Anticommuting sets for the XYZ model on an infinite chain of period three

Each site has a spin ½ with Pauli matrices X, Y, Z, and a string is a product of these. H is the sum of h over all shifts of the site numbers by multiples of 3. Enclose the ground-state energy per cell, e₀, for
  (a) h = 2X₁X₂ + 4X₂X₃ + 4X₃X₄ + Y₁Y₂ + 4Y₂Y₃ + 4Y₃Y₄ + 3Z₁Z₂ + 3Z₂Z₃ + Z₃Z₄
  (b) h = −4X₁X₂ − X₂X₃ − 2X₃X₄ − Y₁Y₂ − Y₂Y₃ − Y₃Y₄ + 2Z₁Z₂ + Z₂Z₃ + Z₃Z₄

Bounds are rounded outwards (lower ones down, upper ones up). Percentages come from the rounded numbers as printed.

(a) Giving each term its own lowest eigenvalue, e₀ ≥ −26. After averaging the state over shifts, a string and its shifts have the same mean. These terms anticommute:
  X₁X₂ with Y₂Y₃, Z₂Z₃
  X₂X₃ with Y₁Y₂, Y₃Y₄, Z₁Z₂, Z₃Z₄
  X₃X₄ with Y₂Y₃, Z₂Z₃, Y₄Y₅, Z₄Z₅
  Y₁Y₂ with Z₂Z₃
  Y₂Y₃ with Z₁Z₂, Z₃Z₄
  Y₃Y₄ with Z₂Z₃, X₄X₅, Z₄Z₅
  Z₃Z₄ with X₄X₅, Y₄Y₅
A sum Σ aP of mutually anticommuting strings squares to Σ a², so it is at least −√(Σ a²). Splitting the terms into such groups,
  3Z₁Z₂ + 4X₂X₃ ≥ −√(9 + 16) = −5
  3Z₂Z₃ + 4Y₃Y₄ ≥ −√(9 + 16) = −5
  4Y₂Y₃ + 4X₃X₄ ≥ −√(16 + 16) = −4√2
  Z₃Z₄ + 2X₄X₅ ≥ −√(1 + 4) = −√5
  Y₁Y₂ ≥ −1
and e₀ ≥ −11 − 4√2 − √5 ≥ −18.8930.

Putting a = ⟨P⟩ gives Σ⟨P⟩² ≤ 1 on any such set. These inequalities can be added with weights, even where the sets overlap. The weighted sets
  3 × {X₂X₃, Z₁Z₂}
  1 × {X₂X₃, Y₁Y₂}
  1 × {X₃X₄, Z₂Z₃}
  3 × {X₃X₄, Y₂Y₃}
  1 × {Y₂Y₃, Z₃Z₄}
  2 × {Y₃Y₄, Z₂Z₃}
  2 × {Y₃Y₄, X₄X₅}
add up to 2⟨X₁X₂⟩² + 4⟨X₂X₃⟩² + 4⟨X₃X₄⟩² + ⟨Y₁Y₂⟩² + 4⟨Y₂Y₃⟩² + 4⟨Y₃Y₄⟩² + 3⟨Z₁Z₂⟩² + 3⟨Z₂Z₃⟩² + ⟨Z₃Z₄⟩² ≤ 13. By Cauchy–Schwarz, with each squared coupling divided by its coefficient in that sum,
  ⟨h⟩² ≤ 13·(4/2 + 16/4 + 16/4 + 1 + 16/4 + 16/4 + 9/3 + 9/3 + 1) = 338,
so e₀ ≥ −13√2 ≥ −18.3848.

For an upper bound, start from the uniform mixture with Y₁Y₂ = Y₂Y₃ = Y₃Y₄ = −1, repeated every three sites. With c = cos θ and s = sin θ, U = exp(iθG/2) has U†PU = cP + i·sPG if P anticommutes with G. Apply U, with all its repeats, in turn for
  G = Z₂X₃Y₄, c₁ = 3/5, s₁ = −4/5
  G = Y₂Z₃X₄, c₂ = 4/5, s₂ = 3/5
  G = Z₁X₂Y₃, c₃ = 40/41, s₃ = −9/41
Only products of the fixed strings have nonzero means in the starting state, so ⟨X₁X₂⟩ = c₁c₂²s₃ = −432/5125, ⟨X₂X₃⟩ = s₁c₃ = −32/41, ⟨X₃X₄⟩ = −s₂c₃² = −960/1681, ⟨Y₁Y₂⟩ = −c₁c₂ = −12/25, ⟨Y₂Y₃⟩ = −c₂c₃ = −32/41, ⟨Y₃Y₄⟩ = −c₁c₃ = −24/41, ⟨Z₁Z₂⟩ = c₂s₃ = −36/205, ⟨Z₂Z₃⟩ = s₁c₂ = −16/25, ⟨Z₃Z₄⟩ = −c₁s₂c₃ = −72/205. This gives ⟨h⟩ = 2·(−432/5125) + 4·(−32/41) + 4·(−960/1681) − 12/25 + 4·(−32/41) + 4·(−24/41) + 3·(−36/205) + 3·(−16/25) − 72/205 ≤ −14.3163.

Hence −18.3848 ≤ e₀ ≤ −14.3163, a gap of 28% of the trial energy's depth below the spectrum's mean (at 0). A ring of 12 sites gives −15.915 (uncertified).

(b) Term by term, e₀ ≥ −14. Grouping the terms,
  −4X₁X₂ + Z₂Z₃ ≥ −√(16 + 1) = −√17
  −X₂X₃ − Y₃Y₄ ≥ −√(1 + 1) = −√2
  −Y₂Y₃ + Z₃Z₄ ≥ −√(1 + 1) = −√2
  −2X₃X₄ + 2Z₄Z₅ ≥ −√(4 + 4) = −2√2
  −Y₁Y₂ ≥ −1
and e₀ ≥ −1 − 4√2 − √17 ≥ −10.7800.

The weighted sets
  1 × {X₂X₃, Y₁Y₂}
  1 × {X₁X₂, Z₂Z₃}
  1 × {X₁X₂, Y₂Y₃}
  1 × {Z₃Z₄, X₄X₅}
  1 × {Y₃Y₄, X₄X₅}
  2 × {X₃X₄, Z₄Z₅}
add up to 4⟨X₁X₂⟩² + ⟨X₂X₃⟩² + 2⟨X₃X₄⟩² + ⟨Y₁Y₂⟩² + ⟨Y₂Y₃⟩² + ⟨Y₃Y₄⟩² + 2⟨Z₁Z₂⟩² + ⟨Z₂Z₃⟩² + ⟨Z₃Z₄⟩² ≤ 7. By Cauchy–Schwarz,
  ⟨h⟩² ≤ 7·(16/4 + 1 + 4/2 + 1 + 1 + 1 + 4/2 + 1 + 1) = 98,
so e₀ ≥ −7√2 ≥ −9.8995.

For an upper bound, start from the uniform mixture with X₁X₂ = X₂X₃ = X₃X₄ = 1, repeated every three sites. Apply U, with all its repeats, in turn for
  G = X₃Z₄Y₅, c₁ = 21/29, s₁ = −20/29
  G = Z₃Y₄X₅, c₂ = 24/25, s₂ = −7/25
  G = X₁Y₂Z₃, c₃ = 24/25, s₃ = −7/25
Then ⟨X₁X₂⟩ = c₂c₃ = 576/625, ⟨X₂X₃⟩ = c₁c₂ = 504/725, ⟨X₃X₄⟩ = c₁c₃ = 504/725, ⟨Y₁Y₂⟩ = −s₁c₂c₃ = 2304/3625, ⟨Y₂Y₃⟩ = −c₁c₂²s₃ = 84672/453125, ⟨Y₃Y₄⟩ = −c₁s₂c₃² = 84672/453125, ⟨Z₁Z₂⟩ = s₁ = −20/29, ⟨Z₂Z₃⟩ = c₂s₃ = −168/625, ⟨Z₃Z₄⟩ = s₂c₃ = −168/625. This gives ⟨h⟩ = −4·(576/625) − 504/725 − 2·(504/725) − 2304/3625 − 84672/453125 − 84672/453125 + 2·(−20/29) − 168/625 − 168/625 ≤ −8.6981.

Hence −9.8995 ≤ e₀ ≤ −8.6981, a gap of 14% of the trial energy's depth below the spectrum's mean (at 0). A ring of 12 sites gives −8.977.